A renormalized lower bound for the XZ chain with second-neighbour bonds

Each site n ∈ ℤ has a spin ½, with Pauli matrices Xₙ, Yₙ, Zₙ, and

H = Σₙ [−XₙXₙ₊₁ − 2 ZₙZₙ₊₁ + 0.25 (XₙXₙ₊₂ + ZₙZₙ₊₂)].

Bound the ground-state energy per site, e, by consistent marginals that a matrix-product tensor compresses.

Bounds are rounded outwards (lower ones down, upper ones up). Gaps come from the printed numbers.

Take the matrix-product state with A(↑) = [[0, 2], [2, 0]] and A(↓) = [[5, 0], [0, 0]]. On the entries 11, 12, 22 of a symmetric M, its transfer map M → ΣAMAᵀ is [[25, 0, 4], [0, 4, 0], [4, 0, 0]], with leading eigenvalue (25 + √689)/2 ≈ 25.62. Contracting with the fixed point [[0.865, 0], [0, 0.135]] (shown rounded) on both sides gives ⟨XₙXₙ₊₁⟩ = 0.2973, ⟨ZₙZₙ₊₁⟩ = 0.9072, ⟨XₙXₙ₊₂⟩ = 0.0464 and ⟨ZₙZₙ₊₂⟩ = 0.8166, so e ≤ −1.8959. Bond dimension χ = 32 gives e ≤ −1.900074. The best product state found has −1.750000, which puts the correlation energy at about 0.150074. Gaps to −1.900074, in brackets below, are fractions of that.

Minimizing the energy over density matrices of a window whose left and right marginals agree gives e ≥ −2.00001 on 3 sites (67%), −2.00001 on 4 (67%), −1.931 on 5 (21%), −1.931 on 6 (21%), −1.912 on 7 (7.9%) and −1.912 on 8 (7.9%), the last in 12 s.

Beyond six sites, keep only ω = (1⊗W⊗1)ρ(1⊗W⊗1)ᵀ, of side 4χ², where W sends the inner spins to the product of their matrices: ↑↑ → [[4, 0], [0, 4]], ↑↓ → [[0, 0], [10, 0]], ↓↑ → [[0, 10], [0, 0]], ↓↓ → [[25, 0], [0, 0]], and so on. If R and L multiply in one more spin's matrix on the right and on the left, the next length's ω′ ⪰ 0 has tr_right ω′ = (1⊗R)ω(1⊗R)ᵀ and tr_left ω′ = (L⊗1)ω(L⊗1)ᵀ. The state is also averaged over the rotation by π about z and the rotation by π about x, which the six-site ρ must respect. The true state meets all these conditions whatever the tensor, so each entry below is a lower bound on e. A column ends when it stalls, closes the gap or grows costly.

sites | side of ρ | the tensor above | a χ = 3 tensor with energy −1.89992 | a χ = 4 tensor with energy −1.900011
8 | 256 | −1.912 (7.9%), 0.08 s | −1.912 (7.9%), 0.2 s | −1.912 (7.9%), 2 s
12 | 4096 | −1.9075 (4.9%), 0.2 s | −1.9023 (1.5%), 0.8 s | −1.9021 (1.4%), 12 s
16 | 65536 | −1.9074 (4.9%), 0.2 s | −1.90089 (0.54%), 1 s | −1.90053 (0.30%), 20 s
24 | 2²⁴ | not run | −1.90065 (0.38%), 3 s | −1.900136 (0.041%), 35 s
32 | 2³² | not run | −1.90064 (0.38%), 5 s | not run

Compression leaves a gap of 0.000062 at best in this table, 192 times smaller than the 0.011926 of eight full sites. A random χ = 2 tensor gives −1.9049 (3.2%) on 12 sites, which beats the tensor above there. Altogether −1.900136 ≤ e ≤ −1.900074. The lower bound comes from the table's entry for 24 sites and χ = 4, and the upper from the state with χ = 32, by separate certificates that are not printed.

uncertified mean | optimum on 24 sites, χ = 4 | a trial state of large χ
XₙXₙ₊₁ | 0.2944 | 0.2940
ZₙZₙ₊₁ | 0.9117 | 0.9120
XₙXₙ₊₂ | 0.0460 | 0.0460
ZₙZₙ₊₂ | 0.8252 | 0.8256